Stability against breakup of a negative biexciton with hole mass 1 and electron mass 1.25

Five point charges move in continuous three-dimensional space, with H = Σ pᵢ²/2mᵢ + Σᵢ<ⱼ qᵢqⱼ/rᵢⱼ and ħ = 1. Particles 1 to 5 have charges −1, −1, −1, +1, +1 and masses 1.25, 1.25, 1.25, 1, 1. E is the bottom of the spectrum, at zero total momentum. No exclusion principle is imposed, as if identical particles were bosons or all had different internal states. Labels such as 14 name groups of particles. Is there a bound state, and by how much?

All bounds are rounded outwards (lower ones down, upper ones up). Percentages come from the printed numbers and, except the first trial function's, are rounded down.

By the HVZ theorem the continuum starts at the lowest breakup into two fragments. A trial energy proves binding only against lower bounds on those. A fragment with no attraction counts as 0, and a pair with attraction −g/r and ν = 1/mᵢ + 1/mⱼ has −g²/(2ν). Triples are bounded below by a verified local energy (Barta) or by their pairs, and quadruples by a splitting into triples or by H₂'s clamped-nuclei curve. Upper bounds come from Gaussians or from their own breakups. Rounded outwards:
14, 15, 24, 25, 34, 35: g = 1, ν = 1.8, energy [−0.27778, −0.27777]
124, 125, 134, 135, 234, 235: [−0.29333, −0.29177], at least 5.0% below its pair 14
145, 245, 345: [−0.29238, −0.29066], at least 4.6% below its pair 14
1234, 1235: [−0.41800, −0.29177]
1245, 1345, 2345: [−0.63333, −0.57363]

The breakups, up to symmetry, are:
fragments | their charges | energy
1245 + 3 | 0, −1 | [−0.63333, −0.57363]
124 + 35 | −1, 0 | [−0.57111, −0.56954]
1234 + 5 | −2, +1 | [−0.41800, −0.29177]
145 + 23 | +1, −2 | [−0.29238, −0.29066]
123 + 45 | −3, +2 | 0
The lowest is 1245 + 3.

A first trial function is exp(−Σ aᵢⱼrᵢⱼ²), with a₁₄ = a₁₅ = a₂₄ = a₂₅ = a₃₄ = a₃₅ = 0.024 and the rest zero. Its kinetic energy is (3/2)Σaν ≈ (3/2)(6 × 0.024 × 1.8) ≈ 0.389. Each ⟨1/r⟩ is √(8/(πΩ)), where Ω is the pair's resistance in a network of conductances aᵢⱼ: Ω₁₂ = Ω₁₃ = Ω₂₃ = 41.67, Ω₁₄ = Ω₁₅ = Ω₂₄ = Ω₂₅ = Ω₃₄ = Ω₃₅ = 27.78, Ω₄₅ = 27.78. The potential energy is 3 × 0.2472 − 6 × 0.3028 + 0.3028 ≈ −0.772. The total, about −0.383, is 40% short of −0.63333.

Sums of such Gaussians, symmetrized and with every aᵢⱼ locally optimized as a random search adds terms, under a growing cap on their widths, give in ball arithmetic the upper bounds U. Margins are relative, and rounded down.
Gaussians | U | margin below −0.63333 | below −0.57363 (no proof) | seconds
1 | −0.541 | −14.6% | −5.69% | 0.04
4 | −0.600 | −5.27% | 4.59% | 0.2
12 | −0.614 | −3.06% | 7.03% | 0.9
35 | −0.61835 | −2.37% | 7.79% | 2.6
100 | −0.61891 | −2.28% | 7.89% | 9.9
300 | −0.61898 | −2.27% | 7.90% | 67

The best U is 0.045 below the fragments' own upper bound, but two upper bounds prove nothing. Binding stays unproved until 1245 + 3 can be shown to lie above −0.61898. A separate splitting of H into triples gives E ≥ −0.9577, so the binding energy is at most 0.385.

In the last trial state (⟨1/r⟩ is rounded so as to raise the energy, and ⟨r⟩ is uncertified):
pairs | qᵢqⱼ | ⟨1/r⟩ | ⟨r⟩ | ⟨r⟩ of the pair alone
12, 13, 23 | +1 | 0.21808 | 5.86 | –
14, 15, 24, 25, 34, 35 | −1 | 0.35867 | 4.47 | 2.70
45 | +1 | 0.25988 | 4.99 | –